Density-matrix bounds for doublet KGe as its bond stretches, (5e, 8o)

The bond length is set to r = 2.9, 3.37, 4, 4.9, 5.7, 6.7 and 8.4 Å. At each point H is the Coulomb Hamiltonian of 5 electrons in the 8 natural orbitals of a ²B₁ CASSCF/def2-SVP solution, with 23 inner orbitals (12 a₁, 1 a₂, 5 b₁, 5 b₂) kept full. This finite model is defined by its integrals in double precision, and its lower bounds say nothing about the continuum.

Orbitals at 3.37 Å (C2v labels; main atomic weights; outer means beyond the valence shells):
1 (a₁): Ge 4sσ
2 (a₁): σ; Ge 4p 71%, K 4s 27%
3 (b₁): Ge 4pπ
4 (a₁): σ*; K 4s 64%, Ge 4p 29%
5 (b₂): Ge 4pπ
6 (b₁): outer Ge dπ
7 (a₁): outer Ge d
8 (b₂): outer Ge dπ

E(r) is H's lowest doublet eigenvalue, in millihartree (mEh) from −2674.121 hartree. The correlation energy will mean its depth below Φ, the high-spin determinant of these orbitals with most weight in that state. How do the lower bounds hold up along this path, and what do they prove about its shape?

Energy bounds are rounded outwards (lower ones down, upper ones up). The gaps and percentages that follow come from the printed numbers.

⟨H⟩ is linear in the one- and two-electron density matrices (the moments), so its minimum under conditions that every state obeys is a lower bound, here certified in interval arithmetic. The minimizing moments are called the optimum. With annihilators a, occupations n = a†a and their total N, ⟨B†B⟩ ≥ 0 for any linear combination B of monomials aa (D), a†a† (Q) or a†a (G). For aaa (T1) or a†aa (T2), the three-electron terms cancel in ⟨B†B + BB†⟩ ≥ 0. With S_z = S = 1/2, the sum rules are ⟨X(N↑ − 3)⟩ = ⟨X(N↓ − 2)⟩ = ⟨XS₊⟩ = 0 for X = 1 or a†a.

Full CI gives the trial state Ψ (²B₁), which is numerically exact, so the gaps below are the lower bounds' own slack.
r | natural occupations | weight of Φ | correlation energy | E ≤
2.9 Å | 1.96 1.65 1.00 0.32 0.04 0.02 0.01 0.01 | 0.80 | 57.1 | −43.602
3.37 Å | 1.94 1.87 1.00 0.11 0.05 0.01 0.01 0.01 | 0.90 | 58.6 | −58.757
4 Å | 1.94 1.71 1.00 0.28 0.04 0.01 0.01 0.01 | 0.79 | 68.2 | −57.388
4.9 Å | 1.94 1.39 1.00 0.60 0.04 0.01 0.01 0.01 | 0.59 | 90.7 | −51.809
5.7 Å | 1.94 1.21 1.00 0.78 0.04 0.01 0.01 0.01 | 0.48 | 109 | −49.775
6.7 Å | 1.94 1.10 1.00 0.89 0.04 0.01 0.01 0.01 | 0.41 | 127 | −48.991
8.4 Å | 1.94 1.02 1.00 0.97 0.04 0.01 0.01 0.01 | 0.37 | 150 | −48.755
At 4.9 Å, 5.7 Å, 6.7 Å and 8.4 Å, Φ is a poor reference. It may lie well above the Hartree–Fock determinant, which would make the relative gaps there look smaller.

Lower bounds, with each gap as a share of the correlation energy:
r | DQ | DQG | DQG+T1 | DQG+T1+T2
2.9 Å | −199.7 (273%) | −57.23 (24%) | −54.59 (19%) | −44.102 (0.88%)
3.37 Å | −208.7 (256%) | −70.31 (20%) | −67.93 (16%) | −59.129 (0.63%)
4 Å | −192.9 (199%) | −69.19 (17%) | −66.64 (14%) | −57.808 (0.62%)
4.9 Å | −169.7 (130%) | −63.78 (13%) | −61.04 (10%) | −52.206 (0.44%)
5.7 Å | −161.4 (102%) | −61.63 (11%) | −58.85 (8.3%) | −50.144 (0.34%)
6.7 Å | −158.5 (86%) | −60.76 (9.3%) | −57.95 (7.1%) | −49.346 (0.28%)
8.4 Å | −157.1 (72%) | −60.49 (7.8%) | −57.68 (6.0%) | −49.107 (0.23%)
mean seconds | 0.3 | 0.4 | 0.8 | 6.5

Next is the DQG optimum, uncertified. An eigenvalue is the least value of a condition's mean square over B with coefficients of norm 1 (– if above −10⁻⁵). At 2.9 Å another doublet is so close that the optimum may resemble a mixture of states.
r | DQG gap | largest difference from Ψ's occupations | T1 eigenvalue | T2 eigenvalue | gap closed by T1
2.9 Å | 13.628 | 0.22 | −0.0096 | −0.020 | 19%
3.37 Å | 11.553 | 0.066 | −0.012 | −0.022 | 21%
4 Å | 11.802 | 0.049 | −0.013 | −0.023 | 22%
4.9 Å | 11.971 | 0.028 | −0.011 | −0.024 | 23%
5.7 Å | 11.855 | 0.026 | −0.0095 | −0.022 | 23%
6.7 Å | 11.769 | 0.027 | −0.0094 | −0.022 | 24%
8.4 Å | 11.735 | 0.028 | −0.0094 | −0.022 | 24%

At 2.9 Å, where the DQG gap is largest in mEh, Ψ has the leading weights |22100000⟩ 0.799, |20120000⟩ 0.142, |11110100⟩ 0.016 (digits are occupations of that point's natural orbitals, in order). The DQG optimum violates T2, for example on orbitals 1 [Ge 4sσ] and 2 [σ]. For B = a†₁↓a₂↑a₁↑ (braces are anticommutators), {B†, B} = n₁↑(1−n₁↓)n₂↑ + (1−n₁↑)n₁↓(1−n₂↑) = n₁↓ − n₁↑n₁↓ + n₁↑n₂↑ − n₁↓n₂↑ has the mean 0.007 in Ψ, but −0.010 in that optimum. Alone, this inequality gives E ≥ −57.10, closing 1.0% of the gap.

That optimum also violates T1, for example on orbitals 3, 4 [Ge 4pπ] and 7 [outer Ge dπ]. For B = a₇↑a₄↑a₃↑, {B†, B} = n₃↑n₄↑n₇↑ + (1−n₃↑)(1−n₄↑)(1−n₇↑) = 1 − n₃↑ − n₄↑ − n₇↑ + n₃↑n₄↑ + n₃↑n₇↑ + n₄↑n₇↑ has the mean 0.005 in Ψ, but −0.005 in that optimum. Alone, this inequality gives E ≥ −57.19, closing 0.3% of the gap.

At 3.37 Å, Ψ has the leading weights |22100000⟩ 0.896, |20120000⟩ 0.041, |21110000⟩ 0.013. The DQG optimum violates T2, for example on orbitals 1 [Ge 4sσ] and 3, 5 [Ge 4pπ]. For B = a†₃↑a₅↓a₁↓, {B†, B} = n₁↓(1−n₃↑)n₅↓ + (1−n₁↓)n₃↑(1−n₅↓) = n₃↑ − n₁↓n₃↑ + n₁↓n₅↓ − n₃↑n₅↓ has the mean 0.009 in Ψ, but −0.007 in that optimum. Alone, this inequality gives E ≥ −70.26, closing 0.4% of the gap.

That optimum also violates T1, for example on orbitals 1 [Ge 4sσ], 5 [Ge 4pπ] and 6 [outer Ge dπ]. For B = a₆↑a₅↑a₁↓, {B†, B} = n₁↓n₅↑n₆↑ + (1−n₁↓)(1−n₅↑)(1−n₆↑) = 1 − n₁↓ − n₅↑ − n₆↑ + n₁↓n₅↑ + n₁↓n₆↑ + n₅↑n₆↑ has the mean 0.012 in Ψ, but −0.004 in that optimum. Alone, this inequality gives E ≥ −70.28, closing 0.3% of the gap.

At 8.4 Å, Ψ has the leading weights |22100000⟩ 0.365, |20120000⟩ 0.340, |21110000⟩ 0.254. The DQG optimum violates T2, for example on orbitals 1 [Ge 4sσ], 2 [σ], 4 [σ*] and 5 [Ge 4pπ]. Take B₁ = a†₄↑a₅↑a₁↑ and B₂ = a†₂↓a₅↓a₁↑.
rounded mean of | Ψ | DQG
{B₁†, B₁} = n₁↑(1−n₄↑)n₅↑ + (1−n₁↑)n₄↑(1−n₅↑) = n₄↑ − n₁↑n₄↑ + n₁↑n₅↑ − n₄↑n₅↑ | 0.004 | 0.005
{B₂†, B₂} = n₁↑(1−n₂↓)n₅↓ + (1−n₁↑)n₂↓(1−n₅↓) | 0.003 | 0.005
{B₁†, B₂} = −[n₁↑ + (1−n₁↑)]a†₂↓a†₅↑a₅↓a₄↑ = −a†₂↓a†₅↑a₅↓a₄↑ | 0.000 | −0.013
In the last column the cross term's size exceeds the Cauchy–Schwarz limit √(0.005×0.005) = 0.005. For B = B₁ + B₂, ⟨B†B + BB†⟩ = 0.005 + 0.005 − 2×0.013 = −0.016, against 0.007 in Ψ. Alone, this 2×2 block, the better of two tried, gives E ≥ −60.40, closing 0.8% of the gap.

One point's lower bound and another's upper bound enclose E(8.4 Å) − E(3.37 Å), which the trial energies put at 10.002.
conditions | at least | at most | width over that
DQG | −60.49 − (−58.757) = −1.733 | −48.755 − (−70.31) = 21.555 | 233%
DQG+T1 | −57.68 − (−58.757) = 1.077 | −48.755 − (−67.93) = 19.175 | 181%
DQG+T1+T2 | −49.107 − (−58.757) = 9.65 | −48.755 − (−59.129) = 10.374 | 7.2%
DQG+T1+T2 proves that 3.37 Å is the lowest of these points in this orbital space, whereas DQG+T1 cannot rule out 4 Å, 4.9 Å or 5.7 Å.